Quantum free energy of a triangle of quartic wells at T = 1/2

With ħ and Boltzmann's constant 1, H = (p_x² + p_y² + p_z²)/2 + V on the whole of space, and V = −(1/2)x² − (1/4)xy − (1/4)xz − (1/2)y² − (1/4)yz − (1/2)z² + (1/4)x⁴ + (1/4)y⁴ + (1/4)z⁴. Bound F = −T ln Z, where Z = tr e^(−H/T).

Bounds are rounded outwards (lower ones down, upper ones up), and the gaps between them come from the printed numbers, unless stated otherwise.

Take a Gaussian state centred at 0 with covariances [2/3, 1/6, 1/6; 1/6, 2/3, 1/6; 1/6, 1/6, 2/3] in position and [13/19, −1/19, −1/19; −1/19, 13/19, −1/19; −1/19, −1/19, 13/19] in momentum. By Wick, ⟨x⁴⟩ = 4/3, ⟨y⁴⟩ = 4/3, ⟨z⁴⟩ = 4/3, ⟨x²⟩ = 2/3, ⟨xy⟩ = 1/6, ⟨xz⟩ = 1/6, ⟨y²⟩ = 2/3, ⟨yz⟩ = 1/6 and ⟨z²⟩ = 2/3, so ⟨H⟩ = 39/38 + 1/3 + 1/3 + 1/3 − 1/3 − 1/24 − 1/24 − 1/3 − 1/24 − 1/3 = 137/152. The covariances' product has eigenvalues (n + ½)² = 7/19, 7/19, 11/19, and those Bose occupations give the entropy S = Σ[(n + 1)ln(n + 1) − n ln n] ≈ 1.3461. Any state has ⟨H⟩ − TS ≥ F (Gibbs–Bogoliubov), so F ≤ 0.2283.

Oscillator states |n,m,l⟩ of frequencies 1, 1 and 1 have ⟨H⟩ = (3/8)n² + (3/8)m² + (3/8)l² + (3/8)n + (3/8)m + (3/8)l + 9/16, whose lowest values are 0.563, 1.313, 1.313, 1.313, 2.063, 2.063, 2.063. By Peierls's inequality their Boltzmann factors sum to at most Z, so all those with n, m, l ≤ 9 together give F ≤ 0.2467.

From below, V = (1/3)x² − (1/4)xy − (1/4)xz + (1/3)y² − (1/4)yz + (1/3)z² − 25/12 + P with P = (1/4)(x² − 5/3)² + (1/4)(y² − 5/3)² + (1/4)(z² − 5/3)² ≥ 0. Dropping P lowers every level, and leaves a harmonic well with floor −25/12, Hessian [2/3, −1/4, −1/4; −1/4, 2/3, −1/4; −1/4, −1/4, 2/3] and ω² = 1/6, 11/12, 11/12. The floor plus Σ T ln(2 sinh(ω/2T)), about −2.0833 − 0.0876 + 0.3990 + 0.3990, gives F ≥ −1.3729.

Another split, picked for its gap in a larger basis, is V = x² − (1/4)xy − (1/4)xz + y² − (1/4)yz + z² − 27/4 + P with P = (1/4)(x² − 3)² + (1/4)(y² − 3)² + (1/4)(z² − 3)². Now keep P, and let Π project on the harmonic well's states of few quanta. The levels of ΠHΠ bound F from above. Replacing P by the smaller PΠ(ΠPΠ)⁻¹ΠP (Bazley–Fox) bounds it from below, and changes only finitely many harmonic levels, so the rest sum exactly. Gaps are relative to the estimated mean energy above V's minimum, Δ ≈ 2.52.
quanta | states | F ≥ | F ≤ | gap/Δ | time
1 | 4 | −2.849 | 0.502 | 133% | 0.01 s
2 | 10 | −1.788 | 0.224 | 80% | 0.02 s
3 | 20 | −0.801 | 0.099 | 36% | 0.03 s
4 | 35 | −0.220 | 0.043 | 10% | 0.04 s
6 | 84 | −0.026 | 0.003 | 1.2% | 0.1 s
8 | 165 | −0.0115 | −0.0071 | 0.17% | 0.4 s
11 | 364 | −0.00963 | −0.00928 | 0.014% | 2 s
14 | 680 | −0.009505 | −0.009474 | 0.0012% | 6 s
With 84 states the first levels lie in [0.361, 0.367], [0.71, 0.76], [1.28, 1.31], [1.28, 1.31], [1.37, 1.42], [1.92, 1.95], [1.92, 1.95]. With the first split, 84 states would leave an unrounded gap of 11% of Δ. That split's harmonic bound beats the first row's lower bound.

These are the bounds on F over a range of temperatures, with each simple method's parameters chosen anew.
T | harmonic: F ≥ | 680 states | Gaussian: F ≤ | Peierls: F ≤
1 | −2.884 | [−1.180, −1.179] | −0.810 | −0.869
1/2 | −1.373 | [−0.010, −0.009] | 0.229 | 0.247
1/4 | −0.931 | [0.298, 0.299] | 0.463 | 0.511
1/8 | −0.819 | [0.357, 0.358] | 0.491 | 0.534